The second electron miniband of a CdTe/CdMgTe superlattice with seven layers in 21.5 nm

At zero in-plane momentum, an electron's envelope u(z) has H = −(d/dz) p (d/dz) + V, with p = (38.1/m) meV nm² for a relative mass m. These model layers repeat without end:

layer | material | d (nm) | V (meV) | m
1 | Cd0.7Mg0.3Te | 0.5 | 360 | 0.12
2 | CdTe | 5 | 0 | 0.1
3 | Cd0.7Mg0.3Te | 2 | 360 | 0.12
4 | CdTe | 5 | 0 | 0.1
5 | Cd0.7Mg0.3Te | 2 | 360 | 0.12
6 | CdTe | 6 | 0 | 0.1
7 | Cd0.9Mg0.1Te | 1 | 120 | 0.11

Enclose miniband 2 for all Bloch vectors, in meV.

All bounds are rounded outwards (lower ones down, upper ones up). Widths, gaps and percentages come from the printed bounds.

A free (Neumann) cut lets u jump, so it can only lower the levels. A hard (Dirichlet) one forces u = 0, and can only raise them. Neither leaves any dependence on the Bloch vector. Cutting all seven interfaces leaves boxes with levels V + p(jπ/d)², from j = 0 if free and j = 1 if hard. Here p ≈ 317.5, 381.0, 317.5, 381.0, 317.5, 381.0, 346.36 and pπ²/d² ≈ 12534, 150.4, 783.4, 150.4, 783.4, 104.5, 3418. Rounded outwards, the free levels start 0, 0, 0 and the hard ones 105, 151, 151.

Cutting through the middles of layers 1, 3 and 5 leaves three wells.

between layers | lowest free levels ≥ | lowest hard levels ≤
1 and 3 | 41.4, 209.3 | 98.5
3 and 5 | 59.9 | 82.0, 327.9
5 and 1 | 38.8, 153.8 | 57.8, 230.9

Sorted, these put miniband 2 in [41.4, 82.0] and miniband 3 above 59.9, which doesn't separate them.

Each level is certified by a count. A layer's solution with end values u and w gives ⟨H − E⟩ = a(u² + w²) − 2buw, where q = √(|E − V|/p), a = pq cot qd and b = pq/sin qd (hyperbolic if E < V). Adding these forms gives an exact Schur complement, a cyclic matrix in which neighbouring interfaces couple by −b (the last by +b if u is antiperiodic). So the levels below E number Σ ⌊qd/π⌋, over layers with E > V, plus that matrix's negative pivots (Wittrick–Williams).

By Floquet theory the bottom of miniband 2 is the second antiperiodic level. At E = 63.7, with p and q unrounded in the later columns:

layer | E − V | q | qd | a | b
1 | −296.3 | 0.9660 | 0.483 | 683.63 | 610.96
2 | 63.7 | 0.4089 | 2.044 | −79.85 | 175.06
3 | −296.3 | 0.9660 | 1.932 | 319.86 | 90.76
4 | 63.7 | 0.4089 | 2.044 | −79.85 | 175.06
5 | −296.3 | 0.9660 | 1.932 | 319.86 | 90.76
6 | 63.7 | 0.4089 | 2.453 | −189.43 | 245.26
7 | −56.3 | 0.4032 | 0.403 | 364.93 | 337.16

From the interface before layer 1, the diagonal is 1048.56, 603.78, 240.01, 240.01, 240.01, 130.43, 175.50 and the corner entry 337.16. These rounded entries have pivots 1049, 248, 116, 169, 58.9, −9.4, 21.4, of the same signs as the exact ones, so the count is 0 + 1 = 1 and the bottom is above 63.7.

The top of miniband 2 is the second periodic level. At E = 69.1:

layer | E − V | q | qd | a | b
1 | −290.9 | 0.9572 | 0.479 | 682.76 | 611.39
2 | 69.1 | 0.4259 | 2.129 | −101.40 | 191.33
3 | −290.9 | 0.9572 | 1.914 | 317.41 | 91.60
4 | 69.1 | 0.4259 | 2.129 | −101.40 | 191.33
5 | −290.9 | 0.9572 | 1.914 | 317.41 | 91.60
6 | 69.1 | 0.4259 | 2.555 | −244.24 | 293.23
7 | −50.9 | 0.3833 | 0.383 | 363.17 | 338.02

From the interface before layer 1, the diagonal is 1045.93, 581.36, 216.01, 216.01, 216.01, 73.17, 118.93 and the corner entry −338.02. These rounded entries have pivots 1046, 224, 52.6, 56.4, −433, 92.5, −14.6, of the same signs as the exact ones, so the count is 0 + 2 = 2 and the top is below 69.1.

Bisecting on the same count gives the levels for each choice of cut:

cut at | bottom ≥ | top ≤ | excess over the last row's width | time
every interface | 0 | 151 | 2728% | –
every barrier | 41.4 | 82.0 | 660% | 0.3 s
middle of layer 1 only | 44.0 | 69.5 | 378% | 0.1 s on average
middle of layer 2 only | 62.35 | 70.35 | 50% | –
middle of layer 3 only | 63.44 | 73.30 | 85% | –
middle of layer 4 only | 63.40 | 71.69 | 55% | –
middle of layer 5 only | 62.35 | 69.40 | 32% | –
middle of layer 6 only | 52.2 | 72.2 | 275% | –
middle of layer 7 only | 56.5 | 69.3 | 140% | –
no cut | 63.70 | 69.04 | – | 71 ms

The free cut in layer 1 loses about 20 at the bottom. Adding γu² just after it and subtracting γu² just before it changes nothing in the uncut crystal, but makes the bound 59.67 at γ = 150, 63.70 at γ = 310 and 58.65 at γ = 620 meV nm. These γ are chosen from the uncut crystal's edge state, as about half, once and twice its p(du/dz)/u ≈ 308 there.

With no cut, the bottom is also at most 63.71 and the top at least 69.03, so the width lies in [5.32, 5.34]. Miniband 1 ends in [41.89, 41.90], so the gap below lies in [21.80, 21.82]. Miniband 3 starts in [73.37, 73.38], so the gap above lies in [4.33, 4.35].